Spectral gap of a quantum graph with 14 vertices and 16 wires

The wires are AB, BC, CD, CK, DE, EF, EG, GM, JN of length 1; BD, DF, EH, FL, GJ, HI, HJ of length 3. The Hamiltonian is −d²/dx², with ψ continuous and outgoing slopes that add up to zero at each vertex, so λ₁ = 0. Bound the gap λ₂. Then enclose the next levels.

Bounds are rounded outwards (lower ones down, upper ones up). Percentages and ratios come from the printed bounds.

Cutting AB, CK, FL, GM, HI or JN disconnects the graph, so rearrangement compares it only with an interval of the same length 30 (Nicaise): λ₂ ≥ π²/900 ≥ 0.0109.

From above, take ψ linear on each wire, with A = −8, B = −8, C = −7, D = −5, E = −2, F = −4, G = 1, H = 8, I = 11, J = 7, K = −7, L = −5, M = 1, N = 7.

wire | ℓ | ∫ψ′² | ∫ψ | ∫ψ²
AB | 1 | 0 | −8 | 64
BC | 1 | 1 | −15/2 | 169/3
BD | 3 | 3 | −39/2 | 129
CD | 1 | 4 | −6 | 109/3
CK | 1 | 0 | −7 | 49
DE | 1 | 9 | −7/2 | 13
DF | 3 | 1/3 | −27/2 | 61
EF | 1 | 4 | −3 | 28/3
EG | 1 | 9 | −1/2 | 1
EH | 3 | 100/3 | 9 | 52
FL | 3 | 1/3 | −27/2 | 61
GJ | 3 | 12 | 12 | 57
GM | 1 | 0 | 1 | 1
HI | 3 | 3 | 57/2 | 273
HJ | 3 | 1/3 | 45/2 | 169
JN | 1 | 0 | 7 | 49
all | 30 | 238/3 | −2 | 1081

With its mean removed, λ₂ ≤ (238/3)/(1081 − (−2)²/30) = 1190/16213 ≤ 0.07340.

On all such functions, ∫ψ′² − 0.072∫ψ² has the diagonal (0.976, 2.213, 2.928, 2.475, 3.189, 1.499, 2.213, 0.784, 0.2613, 1.499, 0.976, 0.2613, 0.976, 0.976) and the off-diagonals −1.012 for ℓ = 1 and −0.3693 for ℓ = 3. Of its pivots 0.976, 1.16, 2.05, 1.49, 2.50, 0.770, 1.46, 0.633, 0.046, −0.318, 2.81, 0.257, 0.574, 0.0031, one is negative, so these functions' gap exceeds 0.072. The rest of a general ψ vanishes at the vertices, adds its energy without a cross term, and costs at least π²/9. By Cauchy–Schwarz, 1/λ₂ ≤ 1/0.072 + 9/π², so λ₂ ≥ 0.06756. Dividing the wires into equal elements, the same two arguments give:

length | nodes | lower | upper | width/upper | time
1 | 28 | 0.06922 | 0.06972 | 0.72% | 2 ms
1/2 | 58 | 0.06929 | 0.06942 | 0.19% | 3 ms
1/4 | 118 | 0.069307 | 0.069338 | 0.045% | 8 ms
1/8 | 238 | 0.0693112 | 0.0693190 | 0.011% | 40 ms

On a wire of length ℓ, a solution of energy k² is fixed by its end values, which allows an exact count. The number of levels below k² is Σ⌊kℓ/π⌋ plus the number of negative Gaussian pivots of the vertex matrix with diagonal Σ cot kℓ and off-diagonals −1/sin kℓ.

Here every kℓ is below π, so only the pivots count.

k | pivots, A to N | count
0.26327 | 3.71, 4.43, 7.80, 5.67, 9.52, 2.92, 5.58, 2.40, 0.165, −1.64, 8.07, 0.974, 2.19, 0.00013 | 1
0.26328 | 3.71, 4.43, 7.80, 5.67, 9.52, 2.92, 5.58, 2.40, 0.165, −1.65, 8.05, 0.974, 2.19, −0.00030 | 2

The count alone gives 0.0693110 ≤ λ₂ ≤ 0.0693164, and its lower bound is 6.4 times the first one. The elements' best lower bound is sharper, so in all 0.0693112 ≤ λ₂ ≤ 0.0693164.

The same count encloses the next levels, here beside Friedlander's lower bound (nπ/60)² and the levels ((n − 1)π/30)² of an interval, which are no bound in general.

n | Friedlander | interval | lower | upper
3 | 0.0246 | 0.0439 | 0.1574 | 0.1575
4 | 0.0438 | 0.0987 | 0.1798 | 0.1799
5 | 0.0685 | 0.175 | 0.3877 | 0.3878
6 | 0.0986 | 0.274 | 0.5123 | 0.5124
7 | 0.134 | 0.395 | 0.6318 | 0.6319
8 | 0.175 | 0.537 | 0.9788 | 0.9789
9 | 0.222 | 0.702 | 1.132 | 1.133
10 | 0.274 | 0.888 | 1.147 | 1.148
11 | 0.331 | 1.10 | 1.425 | 1.426
12 | 0.394 | 1.33 | 1.657 | 1.658